Is Seidl's plan optimal for four electrons with a softened Coulomb repulsion?

On a continuous line, the unit cells from x = 0 to 7 have constant densities ρ = A 0.8, B 0.9, C 0.9, D 0.7, E 0.4, F 0.2, G 0.1. Pairs at distance d repel with w = 1/√(d² + 4). V is the least mean repulsion of any plan, a joint distribution of the 4 positions with density ρ.

Bounds on V are rounded outwards (lower ones down, upper ones up), and percentages come from the printed numbers. Numbers after “at least” are rounded down, and those after “within” up, as is the constant κ.

With ∫xρ = 10 and ∫x²ρ ≈ 35.13, the mean d² of a pair is at most (2/3)(35.13 − 100/4) ≈ 6.75, which would need a fixed centre of mass. As w is falling and convex in d², V ≥ 1.829.

The running totals of ρ are 0.8, 1.7, 2.6, 3.3, 3.7, 3.9, 4. Seidl's plan puts particles where they reach t, t + 1, t + 2 and t + 3, for t uniform in (0, 1), moving linearly through
t | positions | repulsion, at the unrounded positions
0 | 0, 1.22, 2.33, 3.57 | 2.183
0.3 | 0.38, 1.56, 2.67, 4 | 2.171
0.6 | 0.75, 1.89, 3, 4.75 | 2.090
0.7 | 0.88, 2, 3.14, 5 | 2.063
0.8 | 1, 2.11, 3.29, 5.5 | 1.990
0.9 | 1.11, 2.22, 3.43, 6 | 1.922
1 | 1.22, 2.33, 3.57, 7 | 1.799
Integrating over t gives V ≤ 2.083356. The plan would be optimal if w were convex in d, but w is concave below d ≈ 1.41. The tangent at d = 2.55 stays under w down to 0, and using it on that stretch makes w convex and gives V ≥ 2.032463. The two differ because neighbours come within 1.12.

A plan on cell centres becomes a continuous one, with the same distances, when all particles slide together across their cells. This one gives V ≤ 2.103:
probability | cells | d | repulsion, rounded
0.2 | ABCE | 1, 2, 4, 1, 3, 2 | 0.447 + 0.354 + 0.224 + 0.447 + 0.277 + 0.354 = 2.103
0.3 | ABDD | 1, 3, 3, 2, 2, 0 | 0.447 + 0.277 + 0.277 + 0.354 + 0.354 + 0.500 = 2.209
0.1 | ACCE | 2, 2, 4, 0, 2, 2 | 0.354 + 0.354 + 0.224 + 0.500 + 0.354 + 0.354 = 2.140
0.2 | ACCF | 2, 2, 5, 0, 3, 3 | 0.354 + 0.354 + 0.186 + 0.500 + 0.277 + 0.277 = 1.948
0.1 | BBCE | 0, 1, 3, 1, 3, 2 | 0.500 + 0.447 + 0.277 + 0.447 + 0.277 + 0.354 = 2.302
0.1 | BBDG | 0, 2, 5, 2, 5, 3 | 0.500 + 0.354 + 0.186 + 0.354 + 0.186 + 0.277 = 1.857

For a lower bound, take any plan and round each coordinate up or down at random, independently and without bias, to a mesh of spacing h. That adds a variance of h²/6 on average, so if w″ ≤ κ the repulsion rises by at most κh²/6 for each pair, or κh² in all. Here w″ peaks at d² = 6, and κ = 0.0253 suffices. Whatever the plan, each cell's weight goes equally to its ends, giving node occupations m. So for any potential u on the nodes, the rounded plan costs at least the mesh bound, Σmu + min(repulsion − Σu), minimized over all their configurations. For h = 1, with an optimal u rounded:
x = 0, 1, 2, 3, 4, 5, 6, 7: m = 0.4, 0.85, 0.9, 0.8, 0.55, 0.3, 0.15, 0.05; u = 0.337, 0.545, 0.646, 0.611, 0.51, 0.302, 0.134, 0
Rounded down, Σmu is 2.0594 and the minimum is −0.0020, with particles at 1, 1, 3 and 4.

Finer meshes, with upper bounds from sliding plans across cells of side h (the best of which stands for V in gap/V), give
h | nodes | mesh bound | κh², rounded up | V ≥ | V ≤ | gap/V | time
1 | 8 | 2.057 | 0.026 | 2.031 | 2.103 | 3.5% | 0.02 s
1/2 | 15 | 2.0724 | 0.0064 | 2.0660 | 2.0837 | 0.85% | 0.02 s
1/4 | 29 | 2.0763 | 0.0016 | 2.0747 | 2.0790 | 0.21% | 0.07 s
1/8 | 57 | 2.07713 | 0.00040 | 2.07673 | 2.07778 | 0.051% | 0.6 s
1/16 | 113 | 2.077366 | 0.000099 | 2.077267 | 2.077533 | 0.013% | 5 s

In the finest mesh plan, particles can coincide, and the centre of mass has variance 0.12, against 0.23 in Seidl's. A particle's mean distance to its nearest neighbour, by its cell, is (uncertified)
cell | A | B | C | D | E | F | G
Seidl's plan | 1.17 | 1.11 | 1.11 | 1.22 | 1.61 | 2.21 | 3.00
mesh plan | 1.39 | 0.67 | 0.69 | 0.86 | 1.89 | 2.40 | 3.18

The best of these bounds are 2.077267 ≤ V ≤ 2.077533, so Seidl's plan is too high by at least 0.28%. Changing the range in w = 1/√(d² + s), and taking the better of the mesh h = 1/8 and the bounds from Seidl's plan:
s | V ≥ | V ≤ | Seidl's plan | which is
0.25 | 3.2036 | 3.2037 | 3.2037 | optimal, as the tangent at d = 0.64 leaves w unchanged at all its distances
1 | 2.7992 | 2.8021 | 2.8021 | within 0.11%, but not proved optimal
9 | 1.60438 | 1.60486 | 1.61376 | too high by at least 0.55%
36 | 0.92637 | 0.92649 | 0.93032 | too high by at least 0.41%